Certified bond orders and charges of 2,2′-bithiophene in the Hubbard model

The molecule is C₈H₆S₂, with the SMILES c1csc(-c2cccs2)c1. Its 10 heavy atoms, numbered in that order, have one π orbital each, and the 11 bonds are 1–2–…–9, 1–10, 4–10 and 5–9. The Hamiltonian is H = −t Σ hᵢⱼ + Σ εᵢnᵢ + U Σ nᵢ↑nᵢ↓, where hᵢⱼ = Σσ (c†ᵢσ cⱼσ + h.c.) hops along a bond. Here t = 1 and U = 6, so energies are in units of t. The site energy εᵢ is −4 on sulfurs 3 and 9, and 0 elsewhere.

Consider the lowest state of this finite lattice model with 12 π electrons and total spin S = Sᶻ = 0, or the equal mixture if there are several. We bound its expectation values of 12 local operators X, such as h₁₂, n₃, n₁↑n₁↓ and S₁·S₂. A bond's order is ⟨hᵢⱼ⟩/2.

Bounds are rounded outwards (lower ones down, upper ones up). Ratios and percentages come from the printed numbers.

The Hückel levels are −4.541, −4.436, −1.618, −1.400, −1, −0.335, 0.618, 1.249, 1.541 and 1.922, so 12 free electrons close a shell below a gap of 0.953. Atom by atom, the frontier orbitals are (0.19, 0.45, −0.04, −0.32, 0.32, 0.39, −0.19, −0.45, 0.04, −0.39) at −0.335 and (0.11, −0.45, 0.17, −0.34, −0.34, 0.38, 0.11, −0.45, 0.17, 0.38) at 0.618. A Lanczos vector of spin 0 over 44,100 determinants shows that the lowest singlet has ⟨H⟩ ≤ −8.2647, against −7.2530 for the best determinant found, a correlation energy of 1.0117. So that singlet's ⟨X⟩ lies between the least and greatest values over all moments that obey its ceiling on ⟨H⟩, make ⟨A†B⟩ a positive semidefinite matrix, and have ⟨A†Z⟩ = 0 for Z = Σnᵢ − 12 and the total Sᶻ and S⁺. They are also invariant under spin rotations and the symmetry (1↔7, 2↔8, 3↔9, 4↔5, 6↔10). A and B run over 1, cᵢσ, nᵢ, nᵢ↑nᵢ↓, cᵢ↑cᵢ↓ and the spins Sᵢ and the families below, together with adjoints, spin-rotated images and i ↔ j.

level | added | moments | ⟨H⟩ ≥ | room under the ceiling | room/correlation energy | seconds for all X
1 | nᵢ↓cᵢ↑ on the 10 atoms | 250 | −9.1365 | 0.8718 | 86% | 3.8
2 | Sᶻᵢcⱼ↑ + S⁻ᵢcⱼ↓ on the 11 bonds | 534 | −8.6075 | 0.3428 | 34% | 14
3 | Sᶻᵢcₖ↑ + S⁻ᵢcₖ↓ on the 14 pairs i, k two bonds apart; S⁺ᵢcⱼ↓ on the 11 bonds; nᵢcⱼ↑ on the 11 bonds | 1822 | −8.4124 | 0.1477 | 15% | 290
4 | stationarity conditions, ⟨[H, A†B]⟩ = 0, true of any eigenstate, for A and B of the form cᵢ↑ or nᵢ↓cᵢ↑ | 1883 | −8.4100 | 0.1453 | 14% | 300

Each end of each interval on ⟨X⟩ has its own verified certificate.

X | free electrons | level 1 | level 2 | level 3 | level 4 | symmetry-averaged trial state
h₁₂ | 1.625 | [0.10, 1.64] | [0.47, 1.45] | [0.644, 1.316] | [0.712, 1.263] | 1.038
h₁,₁₀ | 1.099 | [0.08, 1.61] | [0.31, 1.30] | [0.415, 1.108] | [0.453, 1.066] | 0.697
h₂₃ | 0.582 | [−0.07, 1.21] | [0.18, 0.92] | [0.320, 0.799] | [0.442, 0.705] | 0.555
h₃₄ | 0.547 | [−0.09, 1.16] | [0.19, 0.92] | [0.323, 0.796] | [0.440, 0.695] | 0.556
h₄₅ | 0.918 | [−0.38, 1.69] | [0.01, 1.37] | [0.216, 1.130] | [0.257, 1.074] | 0.549
h₁₂ − h₄₅ | 0.707 | [−1.13, 1.57] | [−0.61, 1.15] | [−0.297, 0.920] | [−0.224, 0.875] | 0.489
n₁ | 1.072 | [0.81, 1.32] | [0.89, 1.19] | [0.945, 1.126] | [1.001, 1.075] | 1.030
n₃ | 1.887 | [1.49, 2.00] | [1.65, 1.97] | [1.726, 1.932] | [1.770, 1.896] | 1.851
n₁↑n₁↓ | 0.288 | [0.00, 0.34] | [0.01, 0.22] | [0.034, 0.167] | [0.058, 0.143] | 0.087
n₃↑n₃↓ | 0.890 | [0.50, 1.00] | [0.65, 0.97] | [0.730, 0.933] | [0.770, 0.900] | 0.853
S₁·S₂ | −0.248 | [−0.74, 0.74] | [−0.67, −0.13] | [−0.619, −0.270] | [−0.605, −0.273] | −0.516
S₃·S₄ | −0.028 | [−0.48, 0.48] | [−0.17, 0.05] | [−0.103, 0.007] | [−0.089, 0.003] | −0.037

Level 2 proves that the interaction lowers ⟨n₁↑n₁↓⟩. Level 3 proves that the interaction lowers ⟨S₁·S₂⟩. Level 4 proves that atom 1 has a negative π charge. No level proves that bond 1–2 has a higher order than 4–5, as in the trial state. Subtracting level 4's intervals of h₁₂ and h₄₅ would give [−0.362, 1.006], 1.24 times as wide as bounding the difference itself. Stationarity narrows the intervals by 5% for S₁·S₂ up to 59% for n₁.

A worse trial state raises the ceiling. At level 3 the interval for h₄₅ then grows like this:

ceiling raised by | room | interval | width/√room
0 | 0.1477 | [0.216, 1.130] | 2.4
0.1 | 0.2477 | [0.089, 1.260] | 2.4
0.4 | 0.5477 | [−0.191, 1.511] | 2.3
2 | 2.1477 | [−1.030, 1.960] | 2.0

From the first row to the third, the width goes as the room to the power 0.47, near the ½ expected if the least energy at fixed ⟨X⟩ is quadratic in ⟨X⟩.